A donor with mass ratio 5 in a cavity of radius 1, odd in z: a lower bound from the local energy, built term by term

An electron moves at distance r from a charge 1 fixed at the origin, and at distance ρ from the z axis. Its mass is 5 along z and 1 across, so throughout, the z terms of ∇² and of products of gradients are divided by 5. A hard wall confines it to r ≤ 1. E is the lowest level with angular momentum 0 about the z axis that is odd in z. In the crystal's effective atomic units
  H = −∇²/2 + V, with V = −1/r.
A large variational calculation gives E ≈ 3.03320 (computed). The task is to prove a lower bound without a basis set.

The configurations are 0 ≤ ρ ≤ r ≤ 1. The lowest state is unique and has no nodes beyond those that its symmetry forces, so it is χ times a function of r and ρ, where χ = z. As ∇²χ = 0, ∇²(χf) = χΔf, where Δf = ∇²f + 2∇χ·∇f/χ. Then
  |∇r|² = 1/5 + 4ρ²/(5r²), |∇ρ|² = 1, ∇r·∇ρ = ρ/r, Δr = 12/(5r) − 4ρ²/(5r³), Δρ = 1/ρ.

The local energy of φ = χ exp(−S) is
  W = Hφ/φ = V + ΔS/2 − |∇S|²/2.
For any state ψ of this form, integration by parts gives ⟨ψ|H − W|ψ⟩ = ∫|∇ψ − ψ∇φ/φ|²/2 ≥ 0, so E ≥ inf W (Barta's inequality). Here S must be finite inside the region. It may have cusps, but no kink across a surface, which would add a delta function to W. W is concave in the coefficients of S, so optimizing them is a convex problem with one constraint for each configuration, and only a few constraints are active. Adding a multiple of f to S changes W at the rate Δf/2 − ∇S·∇f. It can raise the best bound by at most its coefficient times the sum of these rates, weighted by the active constraints' Lagrange multipliers. Limits are for ε → 0⁺. Where W diverges, the constraint is that its leading coefficient is not negative, and the rates are those of that coefficient. The rates use the printed coefficients. Multipliers and optimized values are only computed. The multipliers add up to 1, apart from those where W diverges, and negligible ones are left out. “Proved” means that W ≥ the bound, with its denominators cleared, was verified rigorously for all configurations by Bernstein subdivision. Proved bounds are rounded down, and the gaps and their percentages come from the bounds and E as printed.

Start with S = αr + β ln(1 − r²), for which
  W = (6α − 5)/(5r) − 2αρ²/(5r³) − 13β/(5(1 − r²)) − 2βr²/(5(1 − r²)²) − 8βρ²/(5(1 − r²)²) − (α − 2βr/(1 − r²))²/10 − 2ρ²(α − 2βr/(1 − r²))²/(5r²).
With β = −0.9 and α = 1.3, E ≥ 0.8 is proved, which leaves a gap of 2.2 to the computed E.
At the optimum, the active constraints are:
  (1) r = 0.61, ρ = 0.61 (perpendicular to the axis): multiplier 1
  (2) r = ε, ρ = ε (at the origin, perpendicular to the axis): εW → 4α/5 − 1, multiplier 2.2
Constraint (1) lies on r = ρ, where
  W = (4α − 5)/(5ρ) − 13β/(5(1 − ρ²)) − 2βρ²/(1 − ρ²)² − (α − 2βρ/(1 − ρ²))²/2.

Each new term comes from a scan of simple ones, with constants sized from the variational wave function. Every candidate in turn is added, with all the coefficients roughly optimized, and one is picked by how much of the gap it closes, with a penalty for a long Δf. The other candidates shown are sampled afterwards, favouring those that gain, but leaving out any that beat it or nearly tie. Pairs of the candidates shown are tried too, though some may be skipped. A pair is kept only if it looks clearly better than those tried that include the term picked and have no tiny coefficient. The search also tries dropping a term that it added earlier, or changing any constant in it. These tries are reported only when they are adopted.

Round 1. About 80 candidates are tried for a term γf, including these:
  f = ln(0.2 + r), Δf = 12/(5r(0.2 + r)) − 4ρ²/(5r³(0.2 + r)) − 1/(5(0.2 + r)²) − 4ρ²/(5r²(0.2 + r)²).
  f = ln(0.5 + r² − ρ²), Δf = 6/(5(0.5 + r² − ρ²)) − 4r²/(5(0.5 + r² − ρ²)²) + 4ρ²/(5(0.5 + r² − ρ²)²).
  f = ρ⁴/(0.1 + r²), Δf = 16ρ²/(0.1 + r²) − 106ρ⁴/(5(0.1 + r²)²) + 8r²ρ⁴/(5(0.1 + r²)³) + 32ρ⁶/(5(0.1 + r²)³).
  f = ρ²/(0.3 + ρ), Δf = 4/(0.3 + ρ) − 5ρ/(0.3 + ρ)² + 2ρ²/(0.3 + ρ)³.
With all the coefficients optimized again:
  f | rates at (1), (2) | weighted sum | best γ | bound
  ln(0.2 + r) | −2.9, 4 | 5.9 | 0.033 | 1.09
  ln(0.5 + r² − ρ²) | 1.2, 0 | 1.2 | 1.4 | 2.26
  ρ⁴/(0.1 + r²) | −1.9, 0 | −1.9 | −0.11 | 1.08
  ρ²/(0.3 + ρ) | −1.9, 0 | −1.9 | −0.47 | 1.31
Keep ln(0.5 + r² − ρ²), so that S = αr + β ln(1 − r²) + γ ln(0.5 + r² − ρ²).
With γ = 1.4, β = −0.9 and α = 1.25, E ≥ 2.26 is proved, which leaves a gap of 0.77.
At the optimum, the active constraints are:
  (1) r = 0.68, ρ = 0.57 (at 57° to the axis): multiplier 1
  (2) r = ε, ρ = ε (at the origin, perpendicular to the axis): εW → 4α/5 − 1, multiplier 1.9

Round 2. About 80 candidates are tried for a term δf, including these:
  f = ρ²/r, Δf = 4/r − 6ρ²/r³ + 12ρ⁴/(5r⁵).
  f = ρ⁴/(0.2 + r)², Δf = 16ρ²/(0.2 + r)² − 104ρ⁴/(5r(0.2 + r)³) + 8ρ⁶/(5r³(0.2 + r)³) + 24ρ⁶/(5r²(0.2 + r)⁴) + 6ρ⁴/(5(0.2 + r)⁴).
  f = ln(0.1 + ρ), Δf = 1/(ρ(0.1 + ρ)) − 1/(0.1 + ρ)².
  f = ρ⁶, Δf = 36ρ⁴.
With all the coefficients optimized again:
  f | rates at (1), (2) | weighted sum | best δ | bound
  ρ²/r | −2.2, 0.2 | −1.8 | −0.27 | 2.73
  ρ⁴/(0.2 + r)² | −0.42, 0 | −0.42 | −0.24 | 2.34
  ln(0.1 + ρ) | −4.2, 5 | 5.3 | 0.027 | 2.34
  ρ⁶ | 0.83, 0 | 0.83 | 0.26 | 2.43
Keep ρ²/r, so that S = αr + β ln(1 − r²) + γ ln(0.5 + r² − ρ²) + δρ²/r.
With δ = −0.27, γ = 1.1, β = −1 and α = 1.33, E ≥ 2.72 is proved, which leaves a gap of 0.31.
At the optimum, the active constraints are:
  (1) r = 0.617, ρ = 0.522 (at 58° to the axis): multiplier 0.7
  (2) r = 0.51, ρ = 0 (along the axis): multiplier 0.3
  (3) r = 1 − ε, ρ = 0 (at the wall, along the axis): ε²W → −β²/10 − β/10, multiplier 14
  (4) r = ε, ρ = ε (at the origin, perpendicular to the axis): εW → 4α/5 + δ/5 − 1, multiplier 0.28
Constraint (2) lies on ρ = 0, where
  W = (6α + 10δ − 5)/(5r) − 13β/(5(1 − r²)) − 2βr²/(5(1 − r²)²) + 3γ/(5(0.5 + r²)) − 2γr²/(5(0.5 + r²)²) − (α − 2βr/(1 − r²) + 2γr/(0.5 + r²))²/10.

Round 3. About 70 candidates are tried for a term ηf, including these:
  f = ρ⁶.
  f = ρ⁴/r, Δf = 16ρ²/r − 10ρ⁴/r³ + 12ρ⁶/(5r⁵).
  f = ρ⁴/r², Δf = 16ρ²/r² − 98ρ⁴/(5r⁴) + 32ρ⁶/(5r⁶).
  f = r²/(0.3 + r²), Δf = 12(39 + 90r² − 160ρ²)/(3 + 10r²)³.
With all the coefficients optimized again:
  f | rates at (1), (2), (3), (4) | weighted sum | best η | bound
  ρ⁶ | 0.75, 0, 0, 0 | 0.53 | 0.055 | 2.75
  ρ⁴/r | 0.38, 0, 0, 0 | 0.27 | 0.030 | 2.73
  ρ⁴/r² | −0.33, 0, 0, 0 | −0.23 | no gain (meaning under about 1% of what is left to gain)
  r²/(0.3 + r²) | −1.4, 1.3, 0, 0 | −0.59 | −0.15 | 2.78
Keep r²/(0.3 + r²), so that S = αr + β ln(1 − r²) + γ ln(0.5 + r² − ρ²) + δρ²/r + ηr²/(0.3 + r²).
With η = −0.15, δ = −0.25, γ = 1.12, β = −1 and α = 1.44, E ≥ 2.76 is proved, which leaves a gap of 0.27.
At the optimum, the active constraints are:
  (1) r = 0.666, ρ = 0.56 (at 57° to the axis): multiplier 0.58
  (2) r = 0.5, ρ = 0 (along the axis): multiplier 0.32
  (3) r = 0.18, ρ = 0.18 (perpendicular to the axis): multiplier 0.1
  (4) r = 1 − ε, ρ = 0 (at the wall, along the axis): ε²W → −β²/10 − β/10, multiplier 12

Round 4. About 70 candidates are tried for a term ζf, including these:
  f = ρ⁴/(r³(2 + r)), Δf = 16ρ²/(r³(2 + r)) − 144ρ⁴/(5r⁵(2 + r)) + 12ρ⁶/(r⁷(2 + r)) − 46ρ⁴/(5r⁴(2 + r)²) + 28ρ⁶/(5r⁶(2 + r)²) + 2ρ⁴/(5r³(2 + r)³) + 8ρ⁶/(5r⁵(2 + r)³).
  f = ρ⁴/(2 + r)², Δf = 16ρ²/(2 + r)² − 104ρ⁴/(5r(2 + r)³) + 8ρ⁶/(5r³(2 + r)³) + 24ρ⁶/(5r²(2 + r)⁴) + 6ρ⁴/(5(2 + r)⁴).
  f = ρ⁶.
  f = r³, Δf = 42r/5 + 12ρ²/(5r).
  f = rρ², Δf = 4r + 32ρ²/(5r) − 4ρ⁴/(5r³).
  f = ρ⁴/r³, Δf = 16ρ²/r³ − 144ρ⁴/(5r⁵) + 12ρ⁶/r⁷.
  f = ρ⁴/(r³(0.2 + r)), Δf = 16ρ²/(r³(0.2 + r)) − 144ρ⁴/(5r⁵(0.2 + r)) + 12ρ⁶/(r⁷(0.2 + r)) − 46ρ⁴/(5r⁴(0.2 + r)²) + 28ρ⁶/(5r⁶(0.2 + r)²) + 2ρ⁴/(5r³(0.2 + r)³) + 8ρ⁶/(5r⁵(0.2 + r)³).
With all the coefficients optimized again:
  f | rates at (1), (2), (3), (4) | weighted sum | best ζ | bound
  ρ⁴/(r³(2 + r)) | −0.71, 0, −2.0, 0 | −0.61 | −0.18 | 2.840
  ρ⁴/(2 + r)² | 0.027, 0, 0.043, 0 | 0.020 | 0.41 | 2.781
  ρ⁶ | 0.82, 0, 0.017, 0 | 0.48 | 0.039 | 2.791
  r³ | −0.33, 1.5, 0.83, 0 | 0.37 | 0.067 | 2.793
  rρ² | −0.30, 1, 0.73, 0 | 0.22 | 0.053 | 2.784
  ρ⁴/r³ | −1.8, 0, −3.6, 0 | −1.4 | −0.075 | 2.839
  ρ⁴/(r³(0.2 + r)) | −2.2, 0, −17, 0 | −3.0 | −0.040 | 2.851
Keep ρ⁴/(r³(0.2 + r)), so that S = αr + β ln(1 − r²) + γ ln(0.5 + r² − ρ²) + δρ²/r + ηr²/(0.3 + r²) + ζρ⁴/(r³(0.2 + r)).
With ζ = −0.04, η = −0.3, δ = −0.17, γ = 1.12, β = −1 and α = 1.493, E ≥ 2.85 is proved, which leaves a gap of 0.18.

In all, S = 1.493r − ln(1 − r²) + 1.12 ln(0.5 + r² − ρ²) − 0.17ρ²/r − 0.3r²/(0.3 + r²) − 0.04ρ⁴/(r³(0.2 + r))
gives E ≥ 2.85. The gap is 8.2% of the first one. Optimized, all the terms give 2.851, and leaving out one that was added earlier would give:
  without ln(0.5 + r² − ρ²): 1.89
  without ρ²/r: 2.74
  without r²/(0.3 + r²): 2.75